Electron capture from He⁺ (n = 3) into N⁶⁺ (n = 8)

An electron in ℝ³ has H = −½Δ − 7/r_A − 2/r_B in atomic units, with A and B fixed R apart. In ξ = (r_A+r_B)/R and η = (r_B−r_A)/R, the level 10mσ of NHe⁸⁺ has axial angular momentum m = 0, no node in ξ and 9 nodes in η, and 11nσ has one more in η (the names are those of the united atom). How close do their energies E come for 25 ≤ R ≤ 40?

Bounds are rounded outwards (lower ones down, upper ones up). Percentages and the tables' bounds on the gap come from the printed numbers.

A's n = 8 parabolic state with n₁ = 0, n₂ = 7 has E ≈ −49/128 − 2/R − 24/R² − 2112/(7R³), and B's n = 3 state with n₂ = 2 has E ≈ −2/9 − 7/R − 63/(2R²) − 126/R³. To order 1/R these uncertified curves meet at 5/(185/1152) = 31.1, and with all their terms at 31.5. Their combinations have 7 + 2 = 9 or 10 nodes in η.

With E = −2p²/R², 2r_Ar_B(H−E) is the sum of X = −∂(ξ²−1)∂ + p²(ξ²−1) − 9Rξ on ξ > 1 and Y = −∂(1−η²)∂ + p²(1−η²) − 5Rη on |η| < 1. Both levels use X's lowest eigenvalue α, with Y's tenth or eleventh β. Those never coincide, so 10mσ and 11nσ can't cross. As α + β grows with p and vanishes at a level, the level is above a trial energy exactly when α + β > 0 there. On Laguerre and Legendre series, X and Y are diagonal plus a sum of squares. Dropping the squares beyond a cut gives exact floors under α and β, and zeroing the coefficients beyond it gives ceilings.
At R = 32.5 and p = 15.9, 10mσ has α ≤ −270 and β ≤ 267, so α + β ≤ −3, and 11nσ has α ≥ −270.3 and β ≥ 271.6, so α + β ≥ 1.3. In Y, 252.8(1−η²) − 162.5η crests at η = −0.32 with the value 278.9, 12.3 above 10mσ's β ≈ 266.6, so the electron has to tunnel from B to A.

At 32.5, cuts at N Laguerre and L Legendre terms give:
N | L | 10mσ | 11nσ | apart by at least | time
2 | 16 | [−0.977, −0.476] | [−0.825, −0.427] | overlap | 20 ms
2 | 18 | [−0.761, −0.478] | [−0.730, −0.451] | overlap | 20 ms
2 | 20 | [−0.614, −0.480] | [−0.510, −0.467] | overlap | 20 ms
3 | 23 | [−0.4905, −0.4864] | [−0.4755, −0.4740] | 0.0109 | 20 ms
3 | 26 | [−0.4873, −0.4871] | [−0.4745, −0.4743] | 0.0126 | 20 ms
4 | 29 | [−0.4872, −0.4871] | [−0.4744, −0.4743] | 0.0127 | 20 ms

From 25 to 40 the two trade places. The last column has each one's probability (uncertified) of being on B's side of the crest in Y's potential.
R | 10mσ | 11nσ | gap ≤ | on B
25 | [−0.574, −0.573] | [−0.511, −0.510] | 0.064 | 0.63, 0.34
30 | [−0.511, −0.510] | [−0.490, −0.489] | 0.022 | 0.51, 0.45
32.5 | [−0.48717, −0.48716] | [−0.47434, −0.47433] | 0.0129 | 0.19, 0.77
35 | [−0.473, −0.472] | [−0.456, −0.455] | 0.018 | 0.02, 0.95
40 | [−0.456, −0.455] | [−0.422, −0.421] | 0.035 | <0.01, 0.99

A table says nothing between its rows, but the product RE falls as R grows, by the virial theorem. So on a stretch [x, y] the gap is at least (y × 11nσ's floor at y − x × 10mσ's ceiling at x)/y. For instance,
on [37.6, 40], (37.6×0.462 − 40×0.422)/40 ≥ 0.0122;
on [36, 37.6], (36×0.468 − 37.6×0.437)/37.6 ≥ 0.0110;
on [34.9, 36], (34.9×0.473 − 36×0.448)/36 ≥ 0.0105;
on [32.88, 33.41], (32.88×0.4844 − 33.41×0.4675)/33.41 ≥ 0.00921;
on [32.39, 32.88], (32.39×0.4879 − 32.88×0.4716)/32.88 ≥ 0.00902;
on [31.88, 32.39], (31.88×0.492 − 32.39×0.4752)/32.39 ≥ 0.00905;
on [26.5, 29], (26.5×0.553 − 29×0.496)/29 ≥ 0.00932;
on [25, 26.5], (25×0.573 − 26.5×0.507)/26.5 ≥ 0.0335.
13 stretches prove a gap of at least 0.00800, 32 stretches (0.9 s) prove 0.0120, and 61 stretches (1.7 s) prove 0.0126. So the least gap is in [0.0126, 0.0129], which fixes it to 2.4%; its top end is 5.8% of He⁺'s n = 3 binding energy.

The slopes of the two series differ by 5/R² + 15/R³ − 527/R⁴ = 0.00470 at R = 32.5. With that, Landau–Zener theory (no bound) gives even odds of capture in one passage at the radial speed π(0.0129)²/(2 ln 2 × 0.00470) = 0.080.